Stability against breakup of a negative biexciton with hole mass 1 and electron mass 5

Five point charges move in continuous three-dimensional space, with H = Σ pᵢ²/2mᵢ + Σᵢ<ⱼ qᵢqⱼ/rᵢⱼ and ħ = 1. Particles 1 to 5 have charges −1, −1, −1, +1, +1 and masses 5, 5, 5, 1, 1. E is the bottom of the spectrum, at zero total momentum. No exclusion principle is imposed, as if identical particles were bosons or all had different internal states. Labels such as 14 name groups of particles. Is there a bound state, and by how much?

All bounds are rounded outwards (lower ones down, upper ones up), with T and the required −V rounded up. Percentages come from the printed numbers and, except the first trial function's, are rounded down.

By the HVZ theorem the continuum starts at the lowest breakup into two fragments. A trial energy proves binding only against lower bounds on those. A fragment with no attraction counts as 0, and a pair with attraction −g/r and ν = 1/mᵢ + 1/mⱼ has −g²/(2ν). Triples are bounded below by a verified local energy (Barta) or by their pairs, and quadruples by a splitting into triples or by H₂'s clamped-nuclei curve. Upper bounds come from Gaussians or from their own breakups. Rounded outwards:
14, 15, 24, 25, 34, 35: g = 1, ν = 1.2, energy [−0.41667, −0.41666]
124, 125, 134, 135, 234, 235: [−0.45247, −0.45077], at least 8.1% below its pair 14
145, 245, 345: [−0.43894, −0.43649], at least 4.7% below its pair 14
1234, 1235: [−0.67604, −0.45077]
1245, 1345, 2345: [−0.94994, −0.88107]

The breakups, up to symmetry, are:
fragments | their charges | energy
1245 + 3 | 0, −1 | [−0.94994, −0.88107]
124 + 35 | −1, 0 | [−0.86914, −0.86743]
1234 + 5 | −2, +1 | [−0.67604, −0.45077]
145 + 23 | +1, −2 | [−0.43894, −0.43649]
123 + 45 | −3, +2 | 0
The lowest is 1245 + 3.

A first trial function is exp(−Σ aᵢⱼrᵢⱼ²), with a₁₄ = a₁₅ = a₂₄ = a₂₅ = a₃₄ = a₃₅ = 0.053 and the rest zero. Its kinetic energy is (3/2)Σaν ≈ (3/2)(6 × 0.053 × 1.2) ≈ 0.572. Each ⟨1/r⟩ is √(8/(πΩ)), where Ω is the pair's resistance in a network of conductances aᵢⱼ: Ω₁₂ = Ω₁₃ = Ω₂₃ = 18.87, Ω₁₄ = Ω₁₅ = Ω₂₄ = Ω₂₅ = Ω₃₄ = Ω₃₅ = 12.58, Ω₄₅ = 12.58. The potential energy is 3 × 0.3674 − 6 × 0.4499 + 0.4499 ≈ −1.147. The total, about −0.575, is 39% short of −0.94994.

Sums of such Gaussians, symmetrized and with every aᵢⱼ locally optimized as a random search adds terms, under a growing cap on their widths, give in ball arithmetic the upper bounds U. Margins are relative, and rounded down.
Gaussians | U | margin below −0.94994 | below −0.88107 (no proof) | seconds
1 | −0.824 | −13.3% | −6.48% | 0.05
4 | −0.927 | −2.42% | 5.21% | 0.2
12 | −0.952 | 0.216% | 8.05% | 1.3
35 | −0.95842 | 0.892% | 8.77% | 4.0
100 | −0.95929 | 0.984% | 8.87% | 13
300 | −0.95939 | 0.994% | 8.88% | 72

U first passes −0.94994 with 12 Gaussians. The system is bound, by at least 0.00945. A separate splitting of H into triples gives E ≥ −1.5453, so the binding energy is at most 0.665.

In the last trial state (⟨1/r⟩ is rounded so as to raise the energy, and ⟨r⟩ is uncertified):
pairs | qᵢqⱼ | ⟨1/r⟩ | ⟨r⟩ | ⟨r⟩ of the pair alone
12, 13, 23 | +1 | 0.36224 | 3.33 | –
14, 15, 24, 25, 34, 35 | −1 | 0.56852 | 2.70 | 1.80
45 | +1 | 0.40565 | 3.18 | –
Its potential energy is thus V ≤ −1.9187, and its kinetic energy is found to be T ≤ 0.32223/m₁ + 0.32223/m₂ + 0.32223/m₃ + 0.38304/m₄ + 0.38304/m₅. For other masses the same state, best dilated, gives E ≤ −V²/(4T). That proves binding if it's below each breakup whose fragments don't have opposite charges, since a 1/r tail binds any that do. For a fragment of three or more, lighter particles keep the lower bound, and ones f times as heavy at worst multiply it by f. For example:
change | T | E ≤ | those breakups ≥ | verdict
m₁ × 0.97 | 0.96142 | −0.9572 | −0.9500 (1 + 2345) | bound
m₁ × 1.03 | 0.95755 | −0.9611 | −0.9785 (1245 + 3) | undecided
m₄ × 0.97 | 0.97127 | −0.9475 | −0.9500 (1 + 2345) | undecided
m₄ × 1.03 | 0.94827 | −0.9705 | −0.9785 (1 + 2345) | undecided
m₁, m₂ and m₃ × 0.97 | 0.96540 | −0.9533 | −0.9500 (1 + 2345) | bound
m₁, m₂ and m₃ × 1.03 | 0.95379 | −0.9649 | −0.9785 (1 + 2345) | undecided
m₄ and m₅ × 0.97 | 0.98312 | −0.9361 | −0.9500 (1 + 2345) | undecided
m₄ and m₅ × 1.03 | 0.93711 | −0.9821 | −0.9785 (1 + 2345) | bound
At the original masses it's enough that −V ≥ 1.9094 > √(4 × 0.95942 × 0.94994). The repulsions add up to at most 1.493 and can only raise thresholds, so they could all be 0.62% stronger.